The π–π dispersion coefficient between isobenzofuran and 1,4-dioxin

Isobenzofuran, C₈H₆O, has the SMILES c1ccc2cocc2c1, whose order numbers its heavy atoms. It is held planar, with these (y, z) in Å and their images under y → −y: C1 (0.72, −1.87), C3 (−1.44, −0.70), C4 (−0.73, 0.54), C5 (−1.10, 1.86), O6 (0, 2.65). Hydrogens lie on the outer bisectors, with C–H = 1.09 Å. It is described by 10 π electrons (52 more are frozen) in 9 orbitals: π₁² π₂² π₃² π₄² π₅² of Hartree–Fock (RHF) in 6-31G, and the 4 virtual π combinations closest to the STO-3G space.

1,4-Dioxin, C₄H₄O₂, is the planar ring O–CH–CH–O–CH–CH, numbered 1 to 6 in that order. The ring atoms lie on a circle in the yz plane, with z pointing from its centre to O1 and numbers increasing from +z towards +y, and outside bonds are radial. Its bonds, and their symmetric copies, are O1–C2 = 1.37, C2–C3 = 1.34 and C–H = 1.09 Å. It is described by 8 π electrons (36 more are frozen) in 6 orbitals: π₁² π₂² π₃² π₄² of Hartree–Fock (RHF) in cc-pVDZ, and the 2 virtual π combinations closest to the STO-3G space.

Each is in the lowest totally symmetric singlet state of its Coulomb Hamiltonian, whose rounded integrals define a finite-basis problem. Let s and ω be the squared transition dipoles along an axis i and the excitation energies of isobenzofuran, s′ and ω′ those of 1,4-dioxin along j, and X_ij = Σss′/(ω + ω′). Bound the dispersion energy −C₆/R⁶ in atomic units from moments of the two spectra. Bounds are rounded outwards. Widths are taken from the printed bounds; other table entries, intermediate steps and diagnostics use unrounded values.

As exceptions, the intervals for C₆, the geometric mean and Tang's rule come from other printed intervals. So does any percentage after “at least”, which is rounded down.

In each energy, 1/(ω + ω′) has derivatives of alternating sign. So Gauss's rule from k Lanczos steps (a₁ is the mean ω, b₁ its spread) bounds X from below, and Radau's, with one more line at the gap Δ, from above. The ground states and gaps come from untimed diagonalizations, and are then verified. Each row gives a spectrum's main excitation, its moments, and both rules as strengths at energies (π orbitals give no dipole along x):
spectrum | largest part | Δ | Σs | a₁ | b₁ | Radau, k = 1 | a₂ | Gauss, k = 2
isobenzofuran, z | 44% π₄ → π₆ | 0.234 | 8.695 | 0.4058 | 0.0775 | 1.471 at 0.2340, 7.224 at 0.4407 | 0.7630 | 8.336 at 0.3897, 0.359 at 0.7791
isobenzofuran, y | 39% π₅ → π₆ | 0.279 | 4.919 | 0.4260 | 0.118 | 1.936 at 0.2790, 2.983 at 0.5214 | 0.5800 | 3.800 at 0.3617, 1.118 at 0.6442
1,4-dioxin, z | 53% π₄ → π₆ | 0.443 | 4.223 | 0.4887 | 0.0247 | 0.956 at 0.4430, 3.267 at 0.5020 | 0.7656 | 4.190 at 0.4865, 0.033 at 0.7678
1,4-dioxin, y | 92% π₂ → π₅ | 0.548 | 1.064 | 0.5536 | 0.0476 | 1.050 at 0.5480, 0.015 at 0.9555 | 1.330 | 1.060 at 0.5507, 0.004 at 1.3332

The gaps alone give X_zz ≤ 8.695×4.223/(0.234 + 0.443) ≈ 54.3, and the means give X_zz ≥ 8.695×4.223/(0.4058 + 0.4887) ≈ 41.0. The two-line Radau spectra give X_zz ≤ 1.471×0.956/0.6770 + 1.471×3.267/0.7360 + 7.224×0.956/0.8837 + 7.224×3.267/0.9427 ≈ 41.5, and the Gauss ones X_zz ≥ 8.336×4.190/0.8762 + 8.336×0.033/1.1575 + 0.359×4.190/1.2656 + 0.359×0.033/1.5469 ≈ 41. Averaged over orientations, C₆ = ⅔(X_zz + X_zy + X_yz + X_yy).
k | Lanczos ms | X_zz | X_zy | X_yz | X_yy | C₆ | width/middle
1 | 12 | [41.05, 41.46] | [9.645, 9.738] | [22.71, 23.15] | [5.343, 5.438] | [52.49, 53.20] | 1.3%
2 | 26 | [41.301, 41.321] | [9.7050, 9.7093] | [23.055, 23.087] | [5.4195, 5.4257] | [52.987, 53.029] | 0.079%
3 | 40 | [41.3133, 41.3149] | [9.70783, 9.70812] | [23.0810, 23.0834] | [5.42461, 5.42501] | [53.0178, 53.0210] | 0.0060%

From k = 2, taking only isobenzofuran to k = 3 closes 85% of the unrounded width, and taking only 1,4-dioxin there closes 7.7%.

At a fixed orientation, the pair of axes along the separation (listed first) counts four times and each transverse pair once. For example:
axes of isobenzofuran | parallel axes of 1,4-dioxin | C₆ | k = 3
x, y, z | x, y, z | X_yy + X_zz | [46.7379, 46.7400]
x, y, z | x, z, y | X_yz + X_zy | [32.7888, 32.7916]
x, y, z | z, x, y | X_zy | [9.70783, 9.70812]
x, y, z | y, x, z | X_zz | [41.3133, 41.3149]
z, x, y | x, y, z | X_yz | [23.0810, 23.0834]
z, x, y | x, z, y | X_yy | [5.42461, 5.42501]
z, x, y | z, x, y | X_yy + 4X_zz | [170.677, 170.685]

With up to 14 steps, the like pairs' coefficients are C in [152.96, 152.97] (isobenzofuran) and C′ in [18.622, 18.623] (1,4-dioxin). Their geometric mean, [53.370, 53.374], is an upper bound by Cauchy–Schwarz, and is at least 0.65% too high. With the mean polarizabilities α in [22.908, 22.909] and α′ in [7.0588, 7.0589], Tang's rule 2CC′/(Cα′/α + C′α/α′) gives [52.960, 52.965], at least 0.09% too low.